Band bottom of a hexagonal array of dots and antidots with space group P6̄2c

A particle in the infinite continuum has H = −∇²/(4π²) + V. The cell is spanned by two unit vectors 120° apart and a perpendicular one of length 1.6. With centres in fractional coordinates, V = −10 in balls of radius 0.09 centred at (1/3, 2/3, 1/4) and (2/3, 1/3, 3/4); V = 10 in balls of radius 0.18 centred at (0, 0.4, 0), (0, 0.4, 1/2), (0.4, 0, 0), (0.4, 0, 1/2), (0.6, 0.6, 0) and (0.6, 0.6, 1/2); and V = 0 elsewhere. Bound its least energy E₀.

Bounds are rounded outwards (lower ones down, upper ones up), and each term in a sum's upper bound is rounded up. Percentage widths come from the printed numbers.

The balls fill f = 2×(4π/3)×0.09³/(1.6×√3/2) ≈ 0.004408 and 6×(4π/3)×0.18³/(1.6×√3/2) ≈ 0.10578 of the cell. So ⟨V⟩ ≈ 1.0137, its variance is σ² ≈ 9.991, and −10 ≤ E₀ ≤ 1.02. Wave vectors are listed in the reciprocal basis, so exp(2πi G·r) is periodic for integers G = (h, j, l), and |G|² = (4/3)[h² + hj + j² + (75/256)l²]. The ground state is periodic, and every wave but the constant has kinetic energy t = |G|² ≥ 0.390625. Temple's bound fails, since 0.390625 − 10 doesn't exceed ⟨V⟩. Capping all those t at 0.390625 lowers H to 0.390625 + V minus 0.390625 times the projector on the constant. So E is a lower bound if 0.390625 + V − E is positive, with harmonic mean at least 0.390625. At E = −9.62 that mean is 1/(0.004408/0.010625 + 0.10578/20.010625 + 0.889812/10.010625) ≈ 1.964.

The Fourier coefficients are V(G) = Σ V f F S, where F = 3(sin x − x cos x)/x³ at x = 2π|G| × radius, and S is the mean of exp(−2πi G·r) over the centres. Let w sum |V(G)|² over a set of equivalent G, so that by Parseval the w total σ². Among the first shells, it vanishes for (0, 0, 1), (0, 0, 3) and (1, 1, 1). Off the constant, H ≥ t − 10, so by the Schur complement any E below −9.609375 with Σ w/(t − 10 − E) ≤ ⟨V⟩ − E is a lower bound. Try E = −9.61, with F and w calculated from unrounded values:

G | count | t | x | F | S | w | w/(t − 0.39) ≤
(1, 0, 0) | 6 | 4/3 | 0.65, 1.31 | 0.958, 0.840 | −0.5, −0.206 | 0.157 | 0.167
(0, 0, 2) | 2 | 1.5625 | 0.71, 1.41 | 0.951, 0.814 | −1, 1 | 1.630 | 1.391
(1, 0, 1) | 12 | 331/192 | 0.74, 1.48 | 0.946, 0.796 | −0.866, 0 | 0.0156 | 0.012
(1, 0, 2) | 12 | 139/48 | 0.96, 1.92 | 0.910, 0.675 | 0.5, −0.206 | 0.3356 | 0.134
(1, 1, 0) | 6 | 4 | 1.13, 2.26 | 0.878, 0.573 | 1, −0.436 − 0.709i | 1.662 | 0.461

The remaining 6.19, or 62% of σ², has t ≥ 931/192 and adds at most 1.389. The total, 3.554, is under ⟨V⟩ − E ≥ 10.623, so E₀ ≥ −9.61, which beats −9.62.

Now keep all waves below t = Λ, and write [g] for a function's matrix in them. Schur's bound subtracts ([V²] − [V]²)/(Λ − 10 − E) from [V]. Capping the kinetic energy at Λ replaces [V] by [1/(Λ + V − E)]⁻¹ − Λ + E, since a positive g is at least [1/g]⁻¹. Either way, E is a lower bound if t plus that matrix has no eigenvalue below E.

waves | Λ | Ritz (upper) | Schur | capped | width/(⟨V⟩ − E₀) | time
1 | 0.391 | 1.02 | −10.48 | −9.62 | 856% | 6 ms
23 | 2.90 | 0.35 | −8.76 | −7.20 | 607% | 11 ms
43 | 4.39 | 0.24 | −7.50 | −5.86 | 490% | 20 ms
135 | 8.85 | 0.16 | −4.21 | −2.82 | 240% | 0.1 s
391 | 52/3 | 0.01 | −1.48 | −0.88 | 72% | 1.1 s
989 | 31.1 | −0.23 | −0.56 | −0.48 | 20% | 9.2 s

So −0.48 ≤ E₀ ≤ −0.23. The table's percentages take ⟨V⟩ − E₀ as 1.2437. From 135 waves on, the width falls about as Λ^−2.0. The Ritz state has kinetic energy 2.1, and 23% and 0.33% of its weight in the two sets of balls, which fill 0.44% and 11%.

Second-order perturbation theory has Σw/t ≈ 0.118 + 1.043 + 0.009 + 0.116 + 0.416, plus at most 1.277. Its energy, in [−1.97, −0.68], is provably too low.

At other strengths:

V scaled by | ⟨V⟩ | capped, one wave | E₀ from 391 waves
−1 | −1.01 | −9.66 | [−5.72, −5.45]
0.25 | 0.25 | −2.12 | [0.147, 0.155]
1 | 1.01 | −9.62 | [−0.88, 0.01]
4 | 4.05 | −39.62 | [−28, −11]